Ground-space overlaps and the gap of a qubit chain with a matrix-product ground state

On an infinite chain with the states |0⟩, |1⟩, Ω has amplitudes ⋯A(s₁)A(s₂)⋯, where
A(0) = [[2,0], [2,2]]
A(1) = [[1,2], [1,1]]
In H = Σhᵢ, each h projects 3 adjacent sites on the kernel of their density matrix in Ω. Bound the bulk gap Δ.

All bounds are rounded outwards (lower ones down, upper ones up). Percentages come from the printed bounds.

The entries of A(s₁)A(s₂)A(s₃) give the 3-site states that occur in Ω:
(1,1): 8|000⟩ + 4|001⟩ + 12|010⟩ + 6|011⟩ + 20|100⟩ + 10|101⟩ + 14|110⟩ + 7|111⟩
(1,2): 8|001⟩ + 8|010⟩ + 8|011⟩ + 8|100⟩ + 16|101⟩ + 8|110⟩ + 10|111⟩
(2,1): 24|000⟩ + 12|001⟩ + 20|010⟩ + 10|011⟩ + 12|100⟩ + 6|101⟩ + 10|110⟩ + 5|111⟩
(2,2): 8|000⟩ + 20|001⟩ + 12|010⟩ + 14|011⟩ + 4|100⟩ + 10|101⟩ + 6|110⟩ + 7|111⟩
They span 4 of 8 dimensions. Products of length 3 span all 2×2 matrices and 4 sites have exactly 4 zero-energy states. So on any longer stretch those differ only by their end indices, and Ω is the infinite chain's only one.

Lower bounds. Let εₘ be the least nonzero level of m consecutive terms with open ends. Terms more than 2 apart commute, so their products are ≥ 0, and ‖h‖ ≤ 1. Squaring the block and adding its translates, as Knabe did, then gives Δ ≥ (mεₘ − 2²)/(m − 2). A semidefinite program also finds a γ for which H² − γH splits into positive m-term pieces and positive distant products, so Δ ≥ γ.
m | largest matrix | εₘ ≥ | Knabe | unknowns in the program | γ | seconds
3 | 32 | 0.6064 | none | 78 | 0.4889 | 0.03
4 | 64 | 0.5641 | none | 406 | 0.49242 | 0.1
5 | 128 | 0.5417 | none | 1830 | 0.492580 | 2
6 | 256 | 0.5284 | none | – | not run | 0.04
7 | 512 | 0.5199 | none | – | not run | 0.2
8 | 1024 | 0.5141 | 0.0188 | – | not run | 1

The transfer map E(X) = ΣA(s)XA(s)ᵀ is [[5,2,2,4], [5,5,2,2], [5,2,5,2], [5,5,5,5]] on X₁₁,X₁₂,X₂₁,X₂₂. From (x − 3)(x − 15)(x² − 2x + 5) = 0 its top eigenvalue is λ = 15, with left eigenvector L = [[3,2], [2,2]] and right R = [[2,2], [2,3]]. The next in modulus is 3, so the correlation length is 0.621.

Inner products of n-site ground states are entries of Eⁿ:
E²: [[65,44,44,48], [70,49,40,44], [70,40,49,44], [100,70,70,65]]
E³: [[1005,678,678,676], [1015,685,658,678], [1015,658,685,678], [1525,1015,1015,1005]]
E⁴: [[15185,10136,10136,10112], [15180,10161,10080,10136], [15180,10080,10161,10136], [22800,15180,15180,15185]]
They fix δ = ‖G_XY G_YZ − G_XYZ‖, where G projects on the zero-energy states of adjacent stretches X, Y, Z. Following Fannes, Nachtergaele and Werner, cover the chain by blocks XY of m terms, s = |X| = |Z| sites apart. Each is at least εₘ(1 − G), and those projectors add up to an operator with gap at least 1 − 2δ. Averaging over the s placements gives Δ ≥ (s/m)εₘ(1 − 2δ):
3+2+3 sites: δ ≤ 0.3, Δ ≥ (3/3)·0.6064·0.4 ≥ 0.242
3+3+3 sites: δ ≤ 0.055, Δ ≥ (3/4)·0.5641·0.89 ≥ 0.376
4+3+4 sites: δ ≤ 0.0549, Δ ≥ (4/5)·0.5417·0.8902 ≥ 0.385
4+4+4 sites: δ ≤ 0.00805, Δ ≥ (4/6)·0.5284·0.9839 ≥ 0.346
5+4+5 sites: δ ≤ 0.00805, Δ ≥ (5/7)·0.5199·0.9839 ≥ 0.365
5+5+5 sites: δ ≤ 0.00128, Δ ≥ (5/8)·0.5141·0.99744 ≥ 0.320
Nachtergaele's martingale method instead sorts an excitation by the leftmost site Z at which it leaves the ground space. If YZ has n sites and m terms, X is infinite and δ√n < 1, then Δ ≥ εₘ(1 − δ√n)²/m:
∞+4+1 sites: δ ≤ 0.0113, δ√5 ≤ 0.026, Δ ≥ 0.6064·0.974²/3 ≥ 0.191
∞+5+1 sites: δ ≤ 0.00168, δ√6 ≤ 0.005, Δ ≥ 0.5641·0.995²/4 ≥ 0.139
∞+6+1 sites: δ ≤ 0.00027, δ√7 ≤ 0.001, Δ ≥ 0.5417·0.999²/5 ≥ 0.108
∞+7+1 sites: δ ≤ 0.000065, δ√8 ≤ 0.001, Δ ≥ 0.5284·0.999²/6 ≥ 0.0878
∞+8+1 sites: δ ≤ 0.000014, δ√9 ≤ 0.001, Δ ≥ 0.5199·0.999²/7 ≥ 0.0741
∞+9+1 sites: δ ≤ 0.000003, δ√10 ≤ 0.001, Δ ≥ 0.5141·0.999²/8 ≥ 0.0641

One site has density matrix [[40,36], [36,35]]/75. A single mode Σₓe^(ikx)(Oₓ − ⟨O⟩)Ω is orthogonal to Ω, so Δ is at most its energy f/S, where f and S are the Fourier sums over all x of ⟨O₀†HOₓ⟩ and of the connected Cₓ = ⟨O₀†Oₓ⟩. Leaving out each O that repeats a bound:
O | ⟨O⟩ | C₀, C₁, C₂ | f | k | S | Δ ≤
|0⟩⟨0| | 8/15 | 56/225, −16/375, −16/16875 | 0.3132 − 0.1919 cos k + 0.03632 cos 2k | 0 | 184/1125 | 0.964
|0⟩⟨1| | 12/25 | 443/1875, 304/5625, 56/5625 | 0.2149 − 0.02150 cos k + 0.0007890 cos 2k | 0 | 0.3685 | 0.527
|1⟩⟨0| | 12/25 | 568/1875, 304/5625, 56/5625 | 0.431 + 0.0910 cos k + 0.0126 cos 2k | 0 | 0.435 | 1.23
Optimizing a plane wave of one tensor that replaces the A's on 1, 2, 3, 4, 5, 6 sites (4, 8, 16, 32, 64, 128 parameters, 0.09 s) gives Δ ≤ 0.49293, 0.492619, 0.492591, 0.492590, 0.492590, 0.492590 at k = 0.

So 0.492580 ≤ Δ ≤ 0.492590, a width of 0.0020% of the upper bound. Overlapping blocks reach 78% of the upper bound, and the martingale method 39%.